Eight particles with gravity in two dimensions: the lowest level of each permutation symmetry

Eight particles of equal mass move in the two-dimensional continuum at zero total momentum, with H = Σpᵢ²/2m + Σv(rᵢⱼ) over 28 pairs and v(r) = −1/r. Units are ħ = m = 1. Functions of their positions are sorted by Young diagrams, from the symmetric [8] to the antisymmetric [1,1,1,1,1,1,1,1]. Bound the bottom E of the spectrum for each diagram with at most four rows. Which orderings follow?

Bounds are rounded outwards (lower ones down, upper ones up); error margins can move even an exact value by one in its last digit. Gaps come from the printed numbers.

Pairs. At zero total momentum H is the sum over pairs of ap² + v with a = 2/8 (Hall–Post), so an even pair is above that operator's lowest even level, and an odd pair above its lowest odd one (0 if there is none). These are at least −4 and −4/9. On average, even pairs outnumber odd ones by the diagram's content, Σ(column − row).
Stars. H is also half the sum, over each choice of a central particle, of the others moving independently around it in ap² + v with a = 1/7 (Lévy-Leblond). They must fill its levels as if each column of the diagram were one kind of fermion. Let Fₙ be the sum of the lowest n states; labels such as 1p count the levels within a partial wave. A column of length n then contributes [(8 − n)Fₙ + nFₙ₋₁]/2. The lowest states are at or above −7 (1s) and −7/9 (2s, 1p ×2).
diagram | content | even, odd pairs | pairs: E ≥
[8] | 28 | 28, 0 | −112.0
[7,1] | 20 | 24, 4 | −97.8
[6,2] | 14 | 21, 7 | −87.2
[6,1,1] | 12 | 20, 8 | −83.6
[5,3] | 10 | 19, 9 | −80.0
[5,2,1] | 7 | 17.5, 10.5 | −74.7
[5,1,1,1] | 4 | 16, 12 | −69.4
[4,4] | 8 | 18, 10 | −76.5
[4,3,1] | 4 | 16, 12 | −69.4
[4,2,2] | 2 | 15, 13 | −65.8
[4,2,1,1] | 0 | 14, 14 | −62.3
[3,3,2] | 0 | 14, 14 | −62.3
[3,3,1,1] | −2 | 13, 15 | −58.7
[3,2,2,1] | −4 | 12, 16 | −55.2
[2,2,2,2] | −8 | 10, 18 | −48.0
Stars beat pairs for none of these; for [2,2,2,2] they give 4 F₄ + 4 F₃ ≥ −71.6.

Upper bounds come from one determinant for each column, a product that has exactly that symmetry because the columns fill nested sets of oscillator orbitals, the lowest being exp(−r²/2s), filled in the order x, y, xx, xy, …. With Q quanta, their internal kinetic energy is (Q + 7)/2s, and their potential energy is a sum of Talmi integrals Iₖ, the means of v in the densities r²ᵏ exp(−r²/2s). As v is concave in r², any tangent α + λr² lies above it, and that solvable problem bounds E from the same side (envelope theory). The gap to the best lower bound is relative to the size of the lower bound.
diagram | Q | ⟨V⟩ | s | E ≤ | envelope: E ≤ | gap
[8] | 0 | 28I₀ | 0.0398 | −87.9 | −27.9 | 22%
[7,1] | 1 | 24I₀ + 4I₁ | 0.0603 | −66.3 | −21.4 | 32%
[6,2] | 2 | (83/4)I₀ + (13/2)I₁ + (3/4)I₂ | 0.0875 | −51.4 | −16.9 | 41%
[6,1,1] | 2 | 20I₀ + 8I₁ | 0.0895 | −50.2 | −16.9 | 40%
[5,3] | 3 | (73/4)I₀ + (15/2)I₁ + (9/4)I₂ | 0.122 | −40.9 | −13.7 | 49%
[5,2,1] | 3 | 17I₀ + 10I₁ + I₂ | 0.127 | −39.3 | −13.7 | 47%
[5,1,1,1] | 4 | (31/2)I₀ + (45/4)I₁ − I₂ + (9/4)I₃ | 0.167 | −32.8 | −11.3 | 53%
[4,4] | 4 | (33/2)I₀ + 7I₁ + (9/2)I₂ | 0.164 | −33.5 | −11.3 | 56%
[4,3,1] | 4 | (59/4)I₀ + (21/2)I₁ + (11/4)I₂ | 0.174 | −31.5 | −11.3 | 55%
[4,2,2] | 4 | 14I₀ + 12I₁ + 2I₂ | 0.179 | −30.7 | −11.3 | 53%
[4,2,1,1] | 5 | (209/16)I₀ + (209/16)I₁ − (21/16)I₂ + (51/16)I₃ | 0.227 | −26.4 | −9.5 | 58%
[3,3,2] | 5 | 12I₀ + 12I₁ + 4I₂ | 0.241 | −24.8 | −9.5 | 60%
[3,3,1,1] | 6 | (91/8)I₀ + (107/8)I₁ − (7/8)I₂ + (33/8)I₃ | 0.297 | −21.8 | −8.1 | 63%
[3,2,2,1] | 6 | (83/8)I₀ + (117/8)I₁ − (3/8)I₂ + (27/8)I₃ | 0.311 | −20.9 | −8.1 | 62%
[2,2,2,2] | 8 | (489/64)I₀ + (255/16)I₁ − (37/32)I₂ + (63/16)I₃ + (105/64)I₄ | 0.504 | −14.8 | −6.0 | 69%

What follows. The bounds order 21 of the 105 pairs of diagrams, through chains of these steps: [8] is below [6,2], [6,1,1], [5,3], [5,2,1], [5,1,1,1], [4,4], [4,3,1], [4,2,2], [4,2,1,1], [3,3,2], [3,3,1,1] and [3,2,2,1]; [7,1] is below [4,2,2], [4,2,1,1], [3,3,2], [3,3,1,1], [3,2,2,1] and [2,2,2,2]; [6,2] and [6,1,1] are below [2,2,2,2].